Three-index conditions on a few orbitals: the diazomethane radical cation (H₂CNN⁺) with N1–N2 at 1.6 Å, (9e, 8o)

The model geometry is planar C2v, with these bond lengths in Å: C–N1 1.33; N1–N2 1.12; each C–H 1.09. Angles: C–N1–N2 180°, H1–C–N1 117°. From there N1–N2 is set to 1.6 Å, the pieces moving rigidly. H is the Coulomb Hamiltonian of 9 electrons in the 8 natural orbitals of a ²B₁ CASSCF/def2-SVP solution, with 6 inner orbitals (5 a₁, 1 b₂) kept full. This finite model is defined by its integrals in double precision, and its lower bounds say nothing about the continuum.

Orbitals (C2v labels; main atomic weights):
1 (a₁): N2 2s
2 (a₁): σ(N1–N2); N2 2p 39%, N1 2p 33%
3 (b₁): π(C–N1); N1 2p 64%, C 2p 31%
4 (b₂): in-plane π(N1–N2); N1 2p 50%, N2 2p 48%
5 (b₁): N2 2pπ
6 (b₂): in-plane π*(N1–N2); N2 2p 52%, N1 2p 46%
7 (b₁): π*(C–N1); C 2p 59%, N1 2p 35%
8 (a₁): σ*(N1–N2); N2 2p 60%, N1 2p 17%

The determinant Φ with occupations |22221000⟩ and unpaired spins up lies at −147.2153 hartree. E is H's lowest doublet eigenvalue, in millihartree (mEh) from there, and −E will be called the correlation energy. On which orbitals must T1 and T2′ be imposed to mend the DQG lower bound?

Energy bounds are rounded outwards (lower ones down, upper ones up). The gaps and percentages that follow come from the printed numbers.

⟨H⟩ is linear in the one- and two-electron density matrices (the moments), so its minimum under conditions that every state obeys is a lower bound, here certified in interval arithmetic. The minimizing moments are called the optimum. With annihilators a, occupations n = a†a and their total N, ⟨B†B⟩ ≥ 0 for any linear combination B of monomials aa (D), a†a† (Q) or a†a (G). For aaa (T1) or a†aa (T2), the three-electron terms cancel in ⟨B†B + BB†⟩ ≥ 0. T2′ is ⟨B†B + CC†⟩ ≥ 0, where C is of type a†aa and B adds single annihilators to it. With S_z = S = 1/2, the sum rules are ⟨X(N↑ − 5)⟩ = ⟨X(N↓ − 4)⟩ = ⟨XS₊⟩ = 0 for X = 1 or a†a.

Full CI (602 ²B₁ functions) gives a state Ψ with the leading weights |22221000⟩ 0.716, |22201200⟩ 0.10, |22211100⟩ 0.061, |22021020⟩ 0.024, |21211101⟩ 0.022, |22121010⟩ 0.010 and occupations 1.991, 1.924, 1.892, 1.666, 1.001, 0.338, 0.108, 0.080. Ψ proves E ≤ −226.99 and is numerically exact, so a lower bound's gap to that is its own slack. DQG gives E ≥ −255.0 in 0.5 s, a gap of 28.01 mEh, or 12% of the correlation energy.

Restricted to k orbitals, T1 and T2′ are matrices with one row for each operator, or C(2k,3) + 2k C(2k,2) + 2k rows. The DQG optimum, with (uncertified) occupations 1.978, 1.910, 1.881, 1.659, 1.001, 0.354, 0.121, 0.095, violates them by over 10⁻⁵ on 11 of the 28 pairs, 50 of the 56 triples and 70 of the 70 quadruples of orbitals. An eigenvalue is the least value of a condition's mean square over B with coefficients of norm 1. Each line below adds the conditions on one of the most violated sets to DQG, or on all sets of a size at once, as separate matrices.
orbitals | rows | lowest eigenvalue | E ≥ | DQG gap closed
{5,7} | 32 | −0.0040 | −255.0 | 0%
{3,5} | 32 | −0.0028 | −255.0 | 0%
{2,5,8} | 116 | −0.018 | −254.2 | 2.9%
{3,5,7} | 116 | −0.0093 | −254.3 | 2.5%
{2,6,8} | 116 | −0.0090 | −254.8 | 0.7%
{3,4,5,6} | 288 | −0.023 | −254.6 | 1.4%
{3,4,6,7} | 288 | −0.022 | −253.8 | 4.3%
{2,3,5,8} | 288 | −0.022 | −253.7 | 4.6%
{2,5,7,8} | 288 | −0.020 | −253.9 | 3.9%
all pairs | 896 | – | −254.9 | 0.4%
all triples | 6496 | – | −252.7 | 8.2%

Now grow the best of those quadruples, 2 [σ(N1–N2)], 3 [π(C–N1)], 5 [N2 2pπ] and 8 [σ*(N1–N2)], by adding each time the orbital that exposes the lowest eigenvalue. The DQG optimum violates T1 on the set. Take B₁ = a₈↓a₈↑a₅↑ and B₂ = a₈↑a₅↓a₂↑ (braces are anticommutators).
rounded mean of | Ψ | DQG
{B₁†, B₁} = n₅↑n₈↑n₈↓ + (1−n₅↑)(1−n₈↑)(1−n₈↓) = 1 − n₅↑ − n₈↑ − n₈↓ + n₅↑n₈↑ + n₅↑n₈↓ + n₈↑n₈↓ | 0.074 | 0.080
{B₂†, B₂} = n₂↑n₅↓n₈↑ + (1−n₂↑)(1−n₅↓)(1−n₈↑) | 0.010 | 0.000
{B₁†, B₂} = −[n₈↑ + (1−n₈↑)]a†₅↑a†₈↓a₅↓a₂↑ = −a†₅↑a†₈↓a₅↓a₂↑ | −0.023 | −0.028
In the last column B₂ has a mean square of about zero, which by Cauchy–Schwarz leaves no room for such a cross term. For B = B₁ + 2B₂, ⟨B†B + BB†⟩ = 0.080 + 4×0.000 − 4×0.028 = −0.032, against 0.022 in Ψ.
The DQG optimum violates T2′ on the set. Take B₁ = a†₅↑a₂↓a₂↑ and B₂ = a†₅↓a₈↓a₂↓.
rounded mean of | Ψ | DQG
{B₁†, B₁} = n₂↑n₂↓(1−n₅↑) + (1−n₂↑)(1−n₂↓)n₅↑ = n₅↑ + n₂↑n₂↓ − n₂↑n₅↑ − n₂↓n₅↑ | 0.073 | 0.077
{B₂†, B₂} = n₂↓(1−n₅↓)n₈↓ + (1−n₂↓)n₅↓(1−n₈↓) | 0.011 | −0.003
{B₁†, B₂} = −[n₂↓ + (1−n₂↓)]a†₂↑a†₅↓a₈↓a₅↑ = −a†₂↑a†₅↓a₈↓a₅↑ | −0.023 | −0.028
The last column's −0.003 for B₂ is already impossible, and the cross term makes it worse. For B = B₁ + 2B₂, ⟨B†B + BB†⟩ = 0.077 − 4×0.003 − 4×0.028 = −0.047, against 0.025 in Ψ. With 288 rows on {2,3,5,8} (0.5 s), E ≥ −253.7: 4.6% of the DQG gap is closed.

Adding orbital 1, 4, 6 or 7 would expose an eigenvalue of −0.0069, −0.0046, −0.0093 or −0.022, so 7 [π*(C–N1)] is next. The previous optimum violates T1 on the enlarged set. For B = a₇↓a₅↓a₃↓, {B†, B} = n₃↓n₅↓n₇↓ + (1−n₃↓)(1−n₅↓)(1−n₇↓) = 1 − n₃↓ − n₅↓ − n₇↓ + n₃↓n₅↓ + n₃↓n₇↓ + n₅↓n₇↓ has the mean 0.004 in Ψ, but −0.004 in that optimum.
The previous optimum violates T2′ on the enlarged set. Take B₁ = a†₂↑a₃↓a₃↑ and B₂ = a†₈↑a₇↑a₃↓.
rounded mean of | Ψ | optimum
{B₁†, B₁} = (1−n₂↑)n₃↑n₃↓ + n₂↑(1−n₃↑)(1−n₃↓) = n₂↑ − n₂↑n₃↑ − n₂↑n₃↓ + n₃↑n₃↓ | 0.064 | 0.072
{B₂†, B₂} = n₃↓n₇↑(1−n₈↑) + (1−n₃↓)(1−n₇↑)n₈↑ | 0.012 | −0.002
{B₁†, B₂} = −[n₃↓ + (1−n₃↓)]a†₃↑a†₈↑a₇↑a₂↑ = −a†₃↑a†₈↑a₇↑a₂↑ | −0.019 | −0.025
The last column's −0.002 for B₂ is already impossible, and the cross term makes it worse. For B = B₁ + 2B₂, ⟨B†B + BB†⟩ = 0.072 − 4×0.002 − 4×0.025 = −0.036, against 0.036 in Ψ. With 580 rows on {2,3,5,7,8} (0.8 s), E ≥ −249.2: 21% of the DQG gap is closed.

Adding orbital 1, 4 or 6 would expose an eigenvalue of −0.012, −0.0067 or −0.0093, so 1 [N2 2s] is next. The previous optimum violates T1 on the enlarged set. Take B₁ = a₂↑a₁↓a₁↑ and B₂ = a₈↓a₈↑a₂↑.
rounded mean of | Ψ | optimum
{B₁†, B₁} = n₁↑n₁↓n₂↑ + (1−n₁↑)(1−n₁↓)(1−n₂↑) = 1 − n₁↑ − n₁↓ − n₂↑ + n₁↑n₁↓ + n₁↑n₂↑ + n₁↓n₂↑ | 0.9569 | 0.9523
{B₂†, B₂} = n₂↑n₈↑n₈↓ + (1−n₂↑)(1−n₈↑)(1−n₈↓) | 0.0044 | 0.0029
{B₁†, B₂} = [n₂↑ + (1−n₂↑)]a†₁↑a†₁↓a₈↓a₈↑ = a†₁↑a†₁↓a₈↓a₈↑ | −0.0414 | −0.0719
In the last column the cross term's size exceeds the Cauchy–Schwarz limit √(0.9523×0.0029) = 0.0526. For B = B₁ + 10B₂, ⟨B†B + BB†⟩ = 0.9523 + 100×0.0029 − 20×0.0719 = −0.1957, against 0.5689 in Ψ.
The previous optimum violates T2′ on the enlarged set. Take B₁ = a†₁↑a₃↓a₂↓ and B₂ = a†₁↑a₃↓a₁↓.
rounded mean of | Ψ | optimum
{B₁†, B₁} = (1−n₁↑)n₂↓n₃↓ + n₁↑(1−n₂↓)(1−n₃↓) = n₁↑ − n₁↑n₂↓ − n₁↑n₃↓ + n₂↓n₃↓ | 0.0064 | 0.0017
{B₂†, B₂} = (1−n₁↑)n₁↓n₃↓ + n₁↑(1−n₁↓)(1−n₃↓) | 0.0009 | 0.0003
{B₁†, B₂} = [(1−n₁↑)n₃↓ − n₁↑(1−n₃↓)]a†₂↓a₁↓ = −(n₁↑ − n₃↓)a†₂↓a₁↓ | −0.0008 | −0.0034
In the last column the cross term's size exceeds the Cauchy–Schwarz limit √(0.0017×0.0003) = 0.0007. For B = B₁ + B₂, ⟨B†B + BB†⟩ = 0.0017 + 0.0003 − 2×0.0034 = −0.0048, against 0.0057 in Ψ. With 1,024 rows on {1,2,3,5,7,8} (1.9 s), E ≥ −244.75: 37% of the DQG gap is closed.

Adding orbital 4 or 6 would expose an eigenvalue of −0.0081 or −0.0082, so 6 [in-plane π*(N1–N2)] is next. With 1,652 rows on {1,2,3,5,6,7,8} (2.8 s), E ≥ −242.25: 46% of the DQG gap is closed.

Orbital 4 [in-plane π(N1–N2)] comes last. With 2,496 rows on {1,2,3,4,5,6,7,8} (5.9 s), E ≥ −229.66: 90% of the DQG gap is closed, and 2.67 mEh (1.2% of the correlation energy) is left.

Leaving one orbital out loses part of the full gain, from DQG to T1 and T2′ on all orbitals:
orbital | occupation in Ψ | E ≥ | share of the full gain lost
1 [N2 2s] | 1.991 | −242.09 | 49%
2 [σ(N1–N2)] | 1.924 | −246.54 | 67%
3 [π(C–N1)] | 1.892 | −245.03 | 61%
4 [in-plane π(N1–N2)] | 1.666 | −242.25 | 50%
5 [N2 2pπ] | 1.001 | −241.77 | 48%
6 [in-plane π*(N1–N2)] | 0.338 | −241.78 | 48%
7 [π*(C–N1)] | 0.108 | −244.34 | 58%
8 [σ*(N1–N2)] | 0.080 | −245.83 | 64%

So 7 of the 8 orbitals, with 66% of the rows, bring 50% of what all 8 gain.